Is the CCSD density matrix that of any state? H₂NNCO with N–H at 1.5 Å, (6e, 6o)

The model geometry is Cs, with these bond lengths in Å: C–O 1.16; C–N1 1.19; N1–N2 1.38; N2–H1, N2–H2 1.02. Angles: C–N1–N2 142°, O–C–N1 164°, H1–N2–N1 108°. Dihedrals: C–N1–N2–H1 121°, O–C–N1–N2 180°. From there N2–H1 and N2–H2 are set to 1.5 Å, the pieces moving rigidly. H is the Coulomb Hamiltonian of 6 electrons in the 6 natural orbitals of a ¹A′ CASSCF/cc-pVDZ solution, with 12 inner orbitals (10 a′, 2 a″) kept full. This finite model is defined by its integrals in double precision, and its lower bounds say nothing about the continuum.

Orbitals (Cs labels; main atomic weights):
1 (a′): σ(N1–N2); N2 2p 43%, N1 2p 40%
2 (a′): σ(N–H); N2 2p 57%, H 1s 37%
3 (a″): σ(N–H); N2 2p 52%, H 1s 47%
4 (a′): σ*(N–H); H 1s 58%, N2 2p 28%
5 (a″): σ*(N–H); H 1s 53%, N2 2p 44%
6 (a′): σ*(N1–N2); N2 2p 44%, N1 2p 24%

The determinant Φ with occupations |222000⟩ lies at −222.5691 hartree. E is H's lowest singlet eigenvalue, in millihartree (mEh) from there, and −E will be called the correlation energy. Which positivity conditions do the CCSD moments break, and does that take the CCSD energy below E?

Energy bounds are rounded outwards (lower ones down, upper ones up), and the Hartree–Fock, MP2, CCSD and CCSD(T) energies towards E. The bounds' gaps, and the percentages that follow, come from the printed numbers.

⟨H⟩ is linear in the one- and two-electron density matrices (the moments), so its minimum under conditions that every state obeys is a lower bound, here certified in interval arithmetic. The minimizing moments are called the optimum. With annihilators a, occupations n = a†a and their total N, ⟨B†B⟩ ≥ 0 for any linear combination B of monomials aa (D), a†a† (Q) or a†a (G). For aaa (T1) or a†aa (T2), the three-electron terms cancel in ⟨B†B + BB†⟩ ≥ 0. The moments are spin-invariant, and obey the sum rules ⟨X(N − 6)⟩ = ⟨XS_z⟩ = 0 for X = 1 or a†a.

Full CI (95 ¹A′ functions) gives a state Ψ with the leading weights |222000⟩ 0.891, |211110⟩ 0.040, |202200⟩ 0.023, |220020⟩ 0.018, |022002⟩ 0.0077, |220200⟩ 0.0077. Ψ proves E ≤ −123.430 and is numerically exact, so a lower bound's gap to that is its own slack. MP2, CCSD (iterated from the CISD amplitudes) and CCSD(T) are floating-point values for the same H, on the restricted Hartree–Fock solution that Φ relaxes to. Its HOMO–LUMO gap is 0.69 hartree. In mEh from Φ, it lies at −0.420, MP2 at −88.136, CCSD at −122.443 and CCSD(T) at −122.900.

The CCSD moments are symmetrized matrix elements between its left (Λ) and right states. They obey the sum rules and give its energy, but since the two states differ, squares need not be positive. Like the optima, they are uncertified. In this selection, n with no arrow counts both spins, and S is an orbital's spin.
rounded mean of | Ψ | CCSD | DQG+T1+T2 | DQG
n₁ | 1.976 | 1.977 | 1.976 | 1.973
n₂ | 1.899 | 1.900 | 1.898 | 1.890
n₃ | 1.899 | 1.901 | 1.899 | 1.896
n₄ | 0.112 | 0.110 | 0.112 | 0.116
n₅ | 0.091 | 0.089 | 0.092 | 0.098
n₆ | 0.024 | 0.023 | 0.024 | 0.027
a†₄↑a†₄↓a₂↓a₂↑ | −0.153 | −0.152 | −0.154 | −0.166
a†₅↑a†₅↓a₃↓a₃↑ | −0.137 | −0.136 | −0.138 | −0.150
a†₆↑a†₆↓a₁↓a₁↑ | −0.092 | −0.092 | −0.093 | −0.099
S₂·S₃ | −0.030 | −0.031 | −0.030 | −0.031
S₂·S₄ | −0.006 | −0.005 | −0.006 | −0.005

An eigenvalue is the least value of a condition's mean square over B with coefficients of norm 1. For the CCSD moments:
condition | eigenvalue | its operator B
D | −0.00044 | 0.96 a₅↓a₅↑ − 0.24 a₄↓a₄↑ + 0.12 a₃↓a₃↑ + …
Q | −0.00041 | 0.93 a†₂↑a†₂↓ − 0.33 a†₃↑a†₃↓ + 0.12 a†₄↑a†₄↓ + …
G | −0.00055 | 0.56 a†₂↑a₅↑ + 0.56 a†₂↓a₅↓ + 0.41 a†₃↑a₄↑ + 0.41 a†₃↓a₄↓ + …
T1 | above −10⁻⁵ | –
T2 | −0.00071 | 0.43 n₅↓a₄↑ + 0.37 n₄↓a₄↑ + 0.35 a†₃↑a₅↑a₂↑ + 0.29 a†₃↓a₅↑a₂↓ + 0.28 n₅↑a₄↑ + …

CCSD violates D, for example on orbitals 3 [σ(N–H)] and 4, 5 [σ*(N–H)]. Take B₁ = a₃↓a₃↑, B₂ = a₄↓a₄↑ and B₃ = a₅↓a₅↑.
rounded mean of | Ψ | CCSD
B₁†B₁ = n₃↑n₃↓ | 0.9281 | 0.9283
B₂†B₂ = n₄↑n₄↓ | 0.0341 | 0.0322
B₃†B₃ = n₅↑n₅↓ | 0.0239 | 0.0223
B₁†B₂ = a†₃↑a†₃↓a₄↓a₄↑ | −0.0858 | −0.0837
B₁†B₃ = a†₃↑a†₃↓a₅↓a₅↑ | −0.1373 | −0.1364
B₂†B₃ = a†₄↑a†₄↓a₅↓a₅↑ | 0.0196 | 0.0205
For B = B₁ − 3B₂ + 9B₃, the last column gives ⟨B†B⟩ = 0.9283 + 9×0.0322 + 81×0.0223 + 6×0.0837 − 18×0.1364 − 54×0.0205 = −0.0356, against 0.1559 in Ψ.

CCSD violates Q, for example on orbitals 2, 3 [σ(N–H)] and 4 [σ*(N–H)]. Take B₁ = a†₄↑a†₄↓, B₂ = a†₂↑a†₂↓ and B₃ = a†₃↑a†₃↓.
rounded mean of | Ψ | CCSD
B₁†B₁ = (1−n₄↑)(1−n₄↓) = 1 − n₄↑ − n₄↓ + n₄↑n₄↓ | 0.92244 | 0.92259
B₂†B₂ = (1−n₂↑)(1−n₂↓) = 1 − n₂↑ − n₂↓ + n₂↑n₂↓ | 0.02889 | 0.02750
B₃†B₃ = (1−n₃↑)(1−n₃↓) = 1 − n₃↑ − n₃↓ + n₃↑n₃↓ | 0.02910 | 0.02704
B₁†B₂ = a₄↓a₄↑a†₂↑a†₂↓ = a†₂↑a†₂↓a₄↓a₄↑ | −0.15294 | −0.15246
B₁†B₃ = a₄↓a₄↑a†₃↑a†₃↓ = a†₃↑a†₃↓a₄↓a₄↑ | −0.08582 | −0.08372
B₂†B₃ = a₂↓a₂↑a†₃↑a†₃↓ = a†₃↑a†₃↓a₂↓a₂↑ | 0.02030 | 0.02113
For B = B₁ + 8B₂ − 3B₃, the last column gives ⟨B†B⟩ = 0.92259 + 64×0.02750 + 9×0.02704 − 16×0.15246 + 6×0.08372 − 48×0.02113 = −0.02533, against 0.12678 in Ψ.

CCSD violates G, for example on orbitals 2, 3 [σ(N–H)] and 4, 5 [σ*(N–H)]. Take B₁ = a†₅↑a₂↓, B₂ = a†₄↑a₃↓ and B₃ = a†₂↑a₅↓.
rounded mean of | Ψ | CCSD
B₁†B₁ = n₂↓(1−n₅↑) = n₂↓ − n₂↓n₅↑ | 0.92101 | 0.92002
B₂†B₂ = n₃↓(1−n₄↑) = n₃↓ − n₃↓n₄↑ | 0.91557 | 0.91508
B₃†B₃ = (1−n₂↑)n₅↓ = n₅↓ − n₂↑n₅↓ | 0.01670 | 0.01455
B₁†B₂ = a†₂↓a₅↑a†₄↑a₃↓ = −a†₂↓a†₄↑a₅↑a₃↓ | 0.01469 | 0.01519
B₁†B₃ = a†₂↓a₅↑a†₂↑a₅↓ = −a†₂↑a†₂↓a₅↓a₅↑ | 0.05181 | 0.05272
B₂†B₃ = a†₃↓a₄↑a†₂↑a₅↓ = −a†₂↑a†₃↓a₅↓a₄↑ | 0.10694 | 0.10534
For B = B₁ + 2B₂ − 16B₃, the last column gives ⟨B†B⟩ = 0.92002 + 4×0.91508 + 256×0.01455 + 4×0.01519 − 32×0.05272 − 64×0.10534 = −0.06290, against 0.41517 in Ψ.

The lower bounds L are:
conditions | L | gap over −E | seconds
DQ | −449.278 | 264% | 0.02
DQG | −130.190 | 5.5% | 0.04
DQG+T1 | −125.575 | 1.7% | 0.08
DQG+T1+T2 | −123.823 | 0.32% | 0.4
Each comes with an identity ⟨H⟩ − L = a sum of squares, which holds for any moments that obey the sum rules. Split by condition, the certificates found give, in mEh:
certificate | moments | D | Q | G | T1 | T2 | rounding | ⟨H⟩ − L
DQ | Ψ | 168.145 | 157.702 | – | – | – | 0.001 | 325.848
DQ | CCSD | 168.413 | 158.422 | – | – | – | 0.000 | 326.835
DQG | Ψ | 0.468 | 0.886 | 5.405 | – | – | 0.001 | 6.760
DQG | CCSD | 0.384 | 0.711 | 6.652 | – | – | 0.000 | 7.747
DQG+T1 | Ψ | 0.108 | 0.040 | 1.669 | 0.327 | – | 0.001 | 2.145
DQG+T1 | CCSD | −0.025 | −0.023 | 2.776 | 0.404 | – | 0.000 | 3.132
DQG+T1+T2 | Ψ | 0.002 | 0.002 | 0.219 | 0.009 | 0.161 | 0.000 | 0.393
DQG+T1+T2 | CCSD | 0.005 | 0.002 | 0.886 | 0.010 | 0.476 | 0.001 | 1.380

CCSD is at least 0.987 mEh above E (about 0.80% of −E), although no state has its moments. CCSD(T) is at least 0.530 mEh above E (about 0.43% of −E). MP2 is at least 35.294 mEh above E (about 29% of −E).